Rotating before bounding: seven Pauli strings on three qubits

Each site has a spin ½ with Pauli matrices X, Y, Z, and a string is a product of these. Enclose the lowest eigenvalue E₀ of
  (a) H = −X₁ + 3Z₁Z₂ − X₁Z₃ − 2Z₁Z₃ − 2Y₁Y₃ + 2Y₂X₃ + X₂Y₃
  (b) H = 2X₁ + Z₁Z₂ − 4X₁Z₃ + 4Z₁Z₃ + Y₁Y₃ − 2Y₂X₃ − 2X₂Y₃
  (c) H = X₁ + Z₁Z₂ − 3X₁Z₃ + Z₁Z₃ + Y₁Y₃ − Y₂X₃ − X₂Y₃

Bounds, including intermediate ones, are rounded outwards (lower ones down, upper ones up). Percentages come from the rounded numbers as printed.

(a) A sum Σ aP of mutually anticommuting strings squares to Σ a², so it is at least −√(Σ a²). Splitting the terms into such groups,
  3Z₁Z₂ + 2Y₂X₃ − 2Y₁Y₃ ≥ −√(9 + 4 + 4) = −√17
  −X₁Z₃ − 2Z₁Z₃ + X₂Y₃ ≥ −√(1 + 4 + 1) = −√6
  −X₁ ≥ −1
and E₀ ≥ −1 − √6 − √17 ≥ −7.5726.

A unitary U = exp(iθG/2) keeps the spectrum but changes this bound, so G and θ can be chosen to improve it. A string P that anticommutes with G becomes U†PU = cP + i·sPG, where c = cos θ and s = sin θ. G = Z₁Y₃ with c = 0.96, s = 0.28 sends
  −X₁ → −0.96X₁ − 0.28Y₁Y₃, −2Z₁Z₃ → −1.92Z₁Z₃ − 0.56X₃, −2Y₁Y₃ → −1.92Y₁Y₃ + 0.56X₁, 2Y₂X₃ → 1.92Y₂X₃ − 0.56Z₁Y₂Z₃
and gives H′ = −0.4X₁ − 2.2Y₁Y₃ + 3Z₁Z₂ − X₁Z₃ − 1.92Z₁Z₃ − 0.56X₃ + 1.92Y₂X₃ − 0.56Z₁Y₂Z₃ + X₂Y₃.

Grouping again,
  −0.4X₁ − 0.56Z₁Y₂Z₃ ≥ −0.689
  3Z₁Z₂ + 1.92Y₂X₃ − 2.2Y₁Y₃ ≥ −4.187
  −0.56X₃ − X₁Z₃ − 1.92Z₁Z₃ + X₂Y₃ ≥ −2.45
so E₀ ≥ −7.326.

For an upper bound, use the original H and take the state (unnormalized, with Z = 1 on ↑):
  −2i|↑↑↑⟩ + 6|↑↓↑⟩ − |↑↓↓⟩ − 2i|↓↑↑⟩ + 4i|↓↑↓⟩ + |↓↓↑⟩ − 2|↓↓↓⟩ on sites 1, 2 and 3, with ⟨X₁⟩ = 4/11, ⟨X₁Z₃⟩ = 8/33, ⟨Y₁Y₃⟩ = 19/33, ⟨Z₁Z₂⟩ = −8/11, ⟨Z₁Z₃⟩ = 9/11, ⟨X₂Y₃⟩ = −2/33, ⟨Y₂X₃⟩ = −10/33
This gives ⟨H⟩ = −4/11 + 3·(−8/11) − 8/33 − 2·(9/11) − 2·(19/33) + 2·(−10/33) − 2/33 = −206/33 ≤ −6.2424.

Hence −7.326 ≤ E₀ ≤ −6.2424, a gap of 17% of the trial energy's depth below the spectrum's mean (at 0). Numerically (uncertified) E₀ ≈ −6.2930, so the lower bound has 95% of the slack.

(b) Grouping the terms,
  Z₁Z₂ − 2Y₂X₃ + Y₁Y₃ ≥ −√(1 + 4 + 1) = −√6
  −4X₁Z₃ + 4Z₁Z₃ − 2X₂Y₃ ≥ −√(16 + 16 + 4) = −6
  2X₁ ≥ −2
and E₀ ≥ −8 − √6 ≥ −10.4495.

G = X₁X₂X₃ with c = 0.96, s = 0.28 sends
  −4X₁Z₃ → −3.84X₁Z₃ + 1.12X₂Y₃, −2Y₂X₃ → −1.92Y₂X₃ − 0.56X₁Z₂, −2X₂Y₃ → −1.92X₂Y₃ − 0.56X₁Z₃
and gives H′ = 2X₁ + Z₁Z₂ − 4.4X₁Z₃ − 0.8X₂Y₃ + 4Z₁Z₃ + Y₁Y₃ − 1.92Y₂X₃ − 0.56X₁Z₂.

Grouping again,
  2X₁ + Z₁Z₂ + Y₁Y₃ ≥ −2.45
  −0.56X₁Z₂ − 0.8X₂Y₃ ≥ −0.977
  −1.92Y₂X₃ − 4.4X₁Z₃ + 4Z₁Z₃ ≥ −6.249
so E₀ ≥ −9.676.

For an upper bound, use the original H and take the state:
  −i|↑↑↑⟩ + 5|↑↓↓⟩ + 2i|↓↑↑⟩ − |↓↓↑⟩ − 3|↓↓↓⟩ on sites 1, 2 and 3, with ⟨X₁⟩ = −17/20, ⟨X₁Z₃⟩ = 13/20, ⟨Y₁Y₃⟩ = −1/4, ⟨Z₁Z₂⟩ = −9/20, ⟨Z₁Z₃⟩ = −1/2, ⟨X₂Y₃⟩ = ⟨Y₂X₃⟩ = 11/20
This gives ⟨H⟩ = 2·(−17/20) − 9/20 − 4·(13/20) + 4·(−1/2) − 1/4 − 2·(11/20) − 2·(11/20) = −46/5 = −9.2.

Hence −9.676 ≤ E₀ ≤ −9.2, a gap of 5.2% of the trial energy's depth below the spectrum's mean (at 0). Numerically E₀ ≈ −9.3122, so the lower bound has 76% of the slack.

(c) Grouping the terms,
  Z₁Z₂ − Y₂X₃ + Y₁Y₃ ≥ −√(1 + 1 + 1) = −√3
  −3X₁Z₃ + Z₁Z₃ − X₂Y₃ ≥ −√(9 + 1 + 1) = −√11
  X₁ ≥ −1
and E₀ ≥ −1 − √3 − √11 ≥ −6.0487.

G = X₁Y₂Y₃ with c = 0.96, s = −0.28 sends
  −3X₁Z₃ → −2.88X₁Z₃ + 0.84Y₂X₃, Y₁Y₃ → 0.96Y₁Y₃ − 0.28Z₁Y₂, −Y₂X₃ → −0.96Y₂X₃ − 0.28X₁Z₃, −X₂Y₃ → −0.96X₂Y₃ − 0.28X₁Z₂
and gives H′ = X₁ + Z₁Z₂ − 3.16X₁Z₃ − 0.12Y₂X₃ + Z₁Z₃ + 0.96Y₁Y₃ − 0.28Z₁Y₂ − 0.96X₂Y₃ − 0.28X₁Z₂.
G = X₂ with c = 0.96, s = 0.28 sends
  Z₁Z₂ → 0.96Z₁Z₂ − 0.28Z₁Y₂, −0.12Y₂X₃ → −0.1152Y₂X₃ − 0.0336Z₂X₃, −0.28Z₁Y₂ → −0.2688Z₁Y₂ − 0.0784Z₁Z₂, −0.28X₁Z₂ → −0.2688X₁Z₂ + 0.0784X₁Y₂
and gives H″ = X₁ + 0.8816Z₁Z₂ − 0.5488Z₁Y₂ − 3.16X₁Z₃ − 0.1152Y₂X₃ − 0.0336Z₂X₃ + Z₁Z₃ + 0.96Y₁Y₃ − 0.96X₂Y₃ − 0.2688X₁Z₂ + 0.0784X₁Y₂.

Grouping again,
  X₁ + 0.8816Z₁Z₂ − 0.5488Z₁Y₂ + 0.96Y₁Y₃ ≥ −1.733
  −0.2688X₁Z₂ − 0.1152Y₂X₃ ≥ −0.293
  0.0784X₁Y₂ − 0.0336Z₂X₃ ≥ −0.086
  −3.16X₁Z₃ + Z₁Z₃ − 0.96X₂Y₃ ≥ −3.451
so E₀ ≥ −5.563.

For an upper bound, use the original H and take the state:
  −i|↑↑↑⟩ − |↑↓↑⟩ + 6|↑↓↓⟩ + 2i|↓↑↑⟩ − 2|↓↓↑⟩ − 4|↓↓↓⟩ on sites 1, 2 and 3, with ⟨X₁⟩ = −24/31, ⟨X₁Z₃⟩ = 24/31, ⟨Y₁Y₃⟩ = −16/31, ⟨Z₁Z₂⟩ = −10/31, ⟨Z₁Z₃⟩ = −13/31, ⟨X₂Y₃⟩ = ⟨Y₂X₃⟩ = 14/31
This gives ⟨H⟩ = −24/31 − 10/31 − 3·(24/31) − 13/31 − 16/31 − 14/31 − 14/31 = −163/31 ≤ −5.2580.

Hence −5.563 ≤ E₀ ≤ −5.2580, a gap of 5.8% of the trial energy's depth below the spectrum's mean (at 0). Numerically E₀ ≈ −5.3041, so the lower bound has 85% of the slack.